27 free fermions in a polyomino of 14 squares

· A · · ·
B C D E F
G H I J K
· L M N ·

A to N are unit squares. Spinless fermions fill the lowest 27 levels λₙ of the continuum −∇² in their union, which has hard walls. Bound each level and the total energy. Which level is sin πx sin πy?

Bounds are rounded outwards (lower ones down, upper ones up). Gaps and percentages come from the printed bounds.

With area 14, the Li–Yau bound on the sum is 2π×27²/14 ≥ 327.1. Cutting the region into rectangles, and freeing each side that isn't entirely wall, lowers every level. A rectangle's levels are π² times the sum of (half-waves/length)² along x and y:

piece | size | hard on | levels/π²
A | 1×1 | left, right, top | 1 + (1/2)² = 5/4; too high: 1 + (3/2)² = 13/4
BG | 1×2 | left, bottom, top | (1/2)² + (1/2)² = 1/2; (1/2)² + 1 = 5/4; (1/2)² + (3/2)² = 5/2; (3/2)² + (1/2)² = 5/2; too high: (3/2)² + 1 = 13/4
CDEHIJLMN | 3×3 | bottom | 0 + (1/6)² = 1/36; (1/3)² + (1/6)² = 5/36; 0 + (1/2)² = 1/4; (1/3)² + (1/2)² = 13/36; (2/3)² + (1/6)² = 17/36; 0 + (5/6)² = 25/36; (2/3)² + (1/2)² = 25/36; (1/3)² + (5/6)² = 29/36; 1 + (1/6)² = 37/36; (2/3)² + (5/6)² = 41/36; 1 + (1/2)² = 5/4; 0 + (7/6)² = 49/36; (1/3)² + (7/6)² = 53/36; 1 + (5/6)² = 61/36; (2/3)² + (7/6)² = 65/36; (4/3)² + (1/6)² = 65/36; (4/3)² + (1/2)² = 73/36; 0 + (3/2)² = 9/4; (1/3)² + (3/2)² = 85/36; 1 + (7/6)² = 85/36; (4/3)² + (5/6)² = 89/36; too high: (2/3)² + (3/2)² = 97/36
FK | 1×2 | right, bottom, top | (1/2)² + (1/2)² = 1/2; (1/2)² + 1 = 5/4; (1/2)² + (3/2)² = 5/2; (3/2)² + (1/2)² = 5/2; too high: (3/2)² + 1 = 13/4

Hard partitions raise every level:

piece | size | levels/π²
A | 1×1 | 1 + 1 = 2; too high: 1 + 2² = 5
BCDEFGHIJK | 5×2 | (1/5)² + (1/2)² = 29/100; (2/5)² + (1/2)² = 41/100; (3/5)² + (1/2)² = 61/100; (4/5)² + (1/2)² = 89/100; (1/5)² + 1 = 26/25; (2/5)² + 1 = 29/25; 1 + (1/2)² = 5/4; (3/5)² + 1 = 34/25; (4/5)² + 1 = 41/25; (6/5)² + (1/2)² = 169/100; 1 + 1 = 2; (7/5)² + (1/2)² = 221/100; (1/5)² + (3/2)² = 229/100; (2/5)² + (3/2)² = 241/100; (6/5)² + 1 = 61/25; (3/5)² + (3/2)² = 261/100; (8/5)² + (1/2)² = 281/100; (4/5)² + (3/2)² = 289/100; (7/5)² + 1 = 74/25; 1 + (3/2)² = 13/4; (9/5)² + (1/2)² = 349/100; (8/5)² + 1 = 89/25; too high: (6/5)² + (3/2)² = 369/100
LMN | 3×1 | (1/3)² + 1 = 10/9; (2/3)² + 1 = 13/9; 1 + 1 = 2; (4/3)² + 1 = 25/9; too high: (5/3)² + 1 = 34/9

Crouzeix–Raviart levels μₙ on triangles of diameter at most h give 1/λₙ ≤ 1/μₙ + (0.1893h)² (Liu). This proves λ₃₃ ≥ 36.5, which lets the Lehmann–Goerisch method turn 32 piecewise polynomial Ritz functions into lower bounds. Level by level, there are four lower bounds and two upper ones:

n | ≥ cut | ≥ enclosing 5×4 box | ≥ Liu | ≥ Lehmann | ≤ Ritz | ≤ partitioned
1 | 0.27 | 1.01 | 1.73 | 1.74003 | 1.74004 | 2.87
2 | 1.37 | 2.19 | 3.36 | 3.38518 | 3.38519 | 4.05
3 | 2.46 | 2.86 | 4.67 | 4.69146 | 4.69147 | 6.03
4 | 3.56 | 4.04 | 6.02 | 6.04897 | 6.04899 | 8.79
5 | 4.66 | 4.16 | 6.89 | 6.92200 | 6.92202 | 10.27
6 | 4.93 | 5.94 | 8.56 | 8.61938 | 8.61940 | 10.97
7 | 4.93 | 6.02 | 9.69 | 9.75201 | 9.75203 | 11.45
8 | 6.85 | 6.93 | 10.88 | 10.94794 | 10.94796 | 12.34
9 | 6.85 | 7.13 | 11.46 | 11.52640 | 11.52642 | 13.43
10 | 7.95 | 8.78 | 12.44 | 12.51309 | 12.51311 | 14.26
11 | 10.14 | 9.10 | 14.18 | 14.30076 | 14.30080 | 16.19
12 | 11.24 | 10.26 | 14.90 | 14.98895 | 14.98896 | 16.68
13 | 12.33 | 10.48 | 15.73 | 15.83511 | 15.83513 | 19.74
14 | 12.33 | 11.44 | 16.14 | 16.26888 | 16.26890 | 19.74
15 | 12.33 | 11.86 | 18.36 | 18.52534 | 18.52536 | 19.74
16 | 12.33 | 12.33 | 19.60 | 19.73920 | 19.73921 | 21.82
17 | 13.43 | 13.42 | 19.81 | 20.02690 | 20.02698 | 22.61
18 | 14.53 | 14.82 | 20.84 | 21.01848 | 21.01851 | 23.79
19 | 16.72 | 15.42 | 21.24 | 21.46610 | 21.46615 | 24.09
20 | 17.82 | 15.81 | 23.17 | 23.43710 | 23.43722 | 25.76
21 | 17.82 | 16.18 | 24.56 | 24.80756 | 24.80778 | 27.42
22 | 20.01 | 16.67 | 25.90 | 26.21902 | 26.21926 | 27.74
23 | 22.20 | 17.00 | 26.70 | 27.01318 | 27.01349 | 28.53
24 | 23.30 | 18.97 | 27.07 | 27.42493 | 27.42519 | 29.22
25 | 23.30 | 19.73 | 27.44 | 27.80993 | 27.81019 | 32.08
26 | 24.39 | 19.76 | 28.46 | 28.80463 | 28.80514 | 34.45
27 | 24.67 | 19.96 | 29.72 | 30.10918 | 30.10991 | 35.14

Below, bracketing sums the cut and partitioned columns, and the finer Liu row and the last row sum theirs. The other rows are separate runs. Rows with a polynomial degree use Lehmann–Goerisch and Ritz, on meshes that are plain or graded towards the re-entrant corners. Liu's totals are compared with the last upper bound.

method | size | total ≥ | total ≤ | gap/upper | time
bracketing | 4 and 3 pieces | 332 | 520 | 36% | –
Liu, h = 0.35 | 636 edges | 396.9 | – | 13% | 70 ms
Liu, h = 0.088 | 10608 edges | 449.5 | – | 0.98% | 1.6 s
degree 2 | 189 functions | no bound, as Ritz value 32 is 38.41 | 474.1 | – | 20 ms
degree 3 | 451 functions | 449.8 | 455.3 | 1.2% | 60 ms
degree 3, graded | 859 functions | 452.0 | 454.7 | 0.59% | 80 ms
degree 5, graded | 3631 functions | 453.9417 | 453.9449 | 0.00070% | 0.4 s

The function sin πx sin πy vanishes on every grid line, so 2π² = 19.739… is an exact level. Only the enclosure of λ₁₆ contains it, so it is that level, and simple. It has 14 nodal domains, where Courant's theorem allows 16.